Six s and d bosons between the U(5), O(6) and SU(3) limits: the lowest L = 4 level

In the interacting boson model of a nucleus, six bosons occupy one s and five d states. With n_d the number of d bosons, d̃_m = (−1)^m d_(−m) and T_k = [d† × d̃] coupled to rank k,
H = 30 n_d − Q·Q + 2 T₄·T₄, Q = d†s + s†d̃ − 0.2 (√7/2) T₂,
in units of the quadrupole strength. Bound E, the lowest energy with angular momentum L = 4.

Bounds are rounded outwards (lower ones down, upper ones up), and gaps come from the printed numbers. In the pair matrices, diagonal elements are rounded down, and the others away from zero.

Q = 0.8 Q′ + 0.2 Q″ mixes generators of O(6) and SU(3), so Q·Q = 0.8 Q′·Q′ + 0.2 Q″·Q″ − 0.28 T₂·T₂. In the labels σ of O(6) and τ of O(5), Q′·Q′ = σ(σ + 4) − τ(τ + 3), while Q″·Q″ = C/2 − 3L(L + 1)/8 with the SU(3) Casimir C = λ² + μ² + λμ + 3λ + 3μ, and T₂·T₂ = [4n_d(n_d + 5) − 4τ(τ + 3) + L(L + 1)]/14. Also T₄·T₄ = 18n_d(n_d + 5)/35 − [3τ(τ + 3) + L(L + 1)]/14. So at L = 4, H = f − 0.8 σ(σ + 4) − 0.1 C, with f = (1244/35) n_d + (194/175) n_d² + (51/175) τ(τ + 3) − 67/70, and E is at least the sum of the parts' minima. This L allows τ = 2, 3, 4, 5, 6 with n_d = τ, τ + 2, …, and f is least at n_d = 2, τ = 2. With σ ≤ 6 and C ≤ 12·15 (at λ = 12, μ = 0), E ≥ 27117/350 − 48 − 18 ≥ 11.47. The first two parts both conserve τ, and together are tridiagonal in n_d, since σ(σ + 4) = 6·10 − P†P with P = d̃·d̃ − s². At τ = 2 the diagonal is (13677/350, 45453/350, 84813/350) and the off-diagonal −0.8·(√216, √88), with no eigenvalue below 37.57. Next, τ = 3 has none below 76.86, τ = 4 none below 120.41 and τ = 5 none below 168.12, nor does the remaining τ. So E ≥ 37.57 − 18 ≥ 19.57.

H is also a sum over 15 pairs, once one-body terms are shared among 5 partners. On the pair states (s², d²) of spin 0, (sd, d²) of spin 2 and d² of spin 4, the pair Hamiltonian, rounded so that its lowest eigenvalues can only fall, is [−2, −4.4722; −4.4722, 20.072], [3.506, 0.7484; 0.7484, 15.0991] and 13.0291, with lowest eigenvalues ≥ −2.8718, 3.4578 and 13.0291. So E ≥ 15·(−2.8718) ≥ −43.08. Fixing ⟨L·L⟩ = 20 gives −8.17.

Squares of one-body operators can't be negative, so they can be subtracted from H first, as can any multiple of L·L − 20, which vanishes in this sector. The best choice, rounded, is O₁†·O₁ + 1.4 (L·L − 20), with O₁ = −0.3 d†s + 1.4 s†d̃. The pair matrices become [−0.3134, −2.5939; −2.5939, 34.5946], [1.1606, 0.7484; 0.7484, 21.2218] and −0.4482, with lowest eigenvalues ≥ −0.5051, 1.1327 and −0.4482. So E ≥ 15·(−0.5051) ≥ −7.58. Unrounded, the bound is −7.39. Reoptimized, it falls to −8.17 without the squares of rank 2, while any other one kind can be left out to these digits.

The lowest L = 4 states of the three symmetry limits, and diagonalization (29 states), give upper bounds. The relaxations' moments are uncertified.
source | bound on E | ⟨n_d⟩ | ⟨n_d²⟩ | ⟨Q·Q⟩ | ⟨T₄·T₄⟩
U(5) vibrator | ≤ 29.08 | 2.00 | 4.00 | 38.18 | 3.63
O(6) γ-soft rotor | ≤ 52.45 | 2.86 | 9.29 | 50.37 | 8.55
SU(3) rotor | ≤ 98.73 | 3.94 | 16.77 | 47.74 | 14.14
diagonalization | ≤ 26.51 | 2.06 | 4.33 | 43.06 | 3.94
with squares (30 ms) | ≥ −7.39 | 0.83 | 5.00 | 36.10 | 1.86
pairs and L·L (20 ms) | ≥ −8.17 | 0.91 | 5.47 | 40.28 | 2.37
So 19.57 ≤ E ≤ 26.51, with the lower bound from the tridiagonal matrices. Relative to the quadrupole energy 43.06, the gaps are 35% for the separate Casimirs, 16% for the tridiagonal bound, 81% for pairs with ⟨L·L⟩ fixed and 79% with squares. Those last two fix only the mean of L·L, and mixing 5/39 of the true L = 12 level into the L = 0 one meets that at the energy (5/39)·195.44 + (34/39)·(−34.39) ≈ −4.92, which no positivity condition could exclude.

Two lower bounds and the upper bound, for even L up to 8:
L | tridiagonal | with squares | E ≤
0 | −44.73 | −34.44 | −34.39
2 | −14.68 | −26.39 | −6.07
4 | 19.57 | −7.39 | 26.51
6 | 57.81 | 24.76 | 63.09
8 | 99.92 | 69.68 | 103.51
E(2) − E(0) lies between 19.71 and 28.37, and the ratio [E(4) − E(0)]/[E(2) − E(0)] between 1.90 and 3.09, which excludes a rigid rotor's 10/3.